Extinction rate of an epidemic with a latent stage

Each site of an infinite chain is empty (0) or holds a particle (exposed, E, or infectious, I). Strings of adjacent sites change as follows:
I → 0 at rate 1
E → I at rate 0.25
I0 → IE and 0I → EI at rate 0.25 each
Bound the gap α above the empty state: the supremum of the rates at which the mean particle number decays exponentially from every finite start.

Bounds are rounded outwards (lower ones down, upper ones up). Percentages come from the printed bounds.

Let [w] count the occurrences of a pattern w, with * for any site, and let a prime denote the expected rate of change. Empty sites can be eliminated, as in [E0] = [E] − [EE] − [EI]. Then
[E]′ = −0.25[E] + 0.5[I] − 0.25[EI] − 0.25[IE] − 0.5[II]
[I]′ = 0.25[E] − [I]
[EE]′ = −0.5[EE] + 0.25[E*I] − 0.25[EEI] − 0.25[EII] + 0.25[I*E] − 0.25[IEE] − 0.25[IIE]
[EI]′ = 0.25[I] + 0.25[EE] − 1.5[EI] − 0.25[II] + 0.25[I*I] − 0.25[IEI] − 0.25[III]
[IE]′ = 0.25[I] + 0.25[EE] − 1.5[IE] − 0.25[II] + 0.25[I*I] − 0.25[IEI] − 0.25[III]
[II]′ = 0.25[EI] + 0.25[IE] − 2[II]

Lower bounds. These equations need not close. It is enough to find a combination F, at least a multiple of the particle number, with F′ ≤ −γF in every finite configuration; then α ≥ γ.
- F = 5[E] + 3[I] has F′ = −0.5[E] − 0.5[I] − 1.25[EI] − 1.25[IE] − 2.5[II]. On the configurations E, I, EE, EI, IE, II, −F′/F is 0.10, 0.17, 0.10, 0.28, 0.28, 0.58. In general −F′ − 0.1F = 0.2[I] + 1.25[EI] + 1.25[IE] + 2.5[II] ≥ 0, so α ≥ 0.1.
- F = 50[E] + 23[I] − 15[EE] − 11[EI] − 11[IE] − 10[II] = 35[E] + 13[I] + 11[0E] + 10[0I] + 4[E0] + 3[EI] has F′ = −6.75[E] − 3.5[I] + 2[EE] + 1.5[EI] + 1.5[IE] + 0.5[II] − 3.75[E*I] + 3.75[EEI] + 3.75[EII] − 3.75[I*E] − 5.5[I*I] + 3.75[IEE] + 5.5[IEI] + 3.75[IIE] + 5.5[III]. On the configurations E, I, EE, EI, IE, II, −F′/F is 0.14, 0.15, 0.14, 0.14, 0.14, 0.18. In general −F′ − 0.13F = 0.11[E] + 0.51[I] + 0.07[0E] + 0.07[E0] + 0.09[EE] + 0.8[II] + 3.75[E0I] + 3.75[I0E] + 5.5[I0I] ≥ 0, so α ≥ 0.13.

Upper bounds. Ending the process once its particles span more than 2 sites only speeds the decay. The shapes E, I, EE, EI, IE, II then have the generator G = [[−0.25,0.25,0,0,0,0], [0,−1.5,0,0.25,0.25,0], [0,0,−0.5,0.25,0.25,0], [1,0,0,−1.5,0,0.25], [1,0,0,0,−1.5,0.25], [0,2,0,0,0,−2.5]]. The vector f = (44, 13, 54, 35, 35, 11) has −Gf = (7.75, 2, 9.5, 5.75, 5.75, 1.5) ≤ 0.177f, so α ≤ 0.177. Widths 1, 2, 3, 5, 7 with f optimized give 0.250, 0.175, 0.151, 0.1403, 0.13904 (the last in 1 s).

An F with F′ ≥ −γF likewise gives α ≤ γ. Linear programs over the patterns up to each length, verified in integers, give:
length | α ≥ | α ≤ | seconds
1 | 0.109 | 1.00 | 0.2
2 | 0.1372 | 0.164 | 0.2
3 | 0.13873 | 0.1462 | 0.3
4 | 0.13886 | 0.1412 | 0.6
5 | 0.13887 | 0.13962 | 8

So 0.13887 ≤ α ≤ 0.13904, a width of 0.12% of the upper bound. Counts of single sites reach 78% of the upper bound.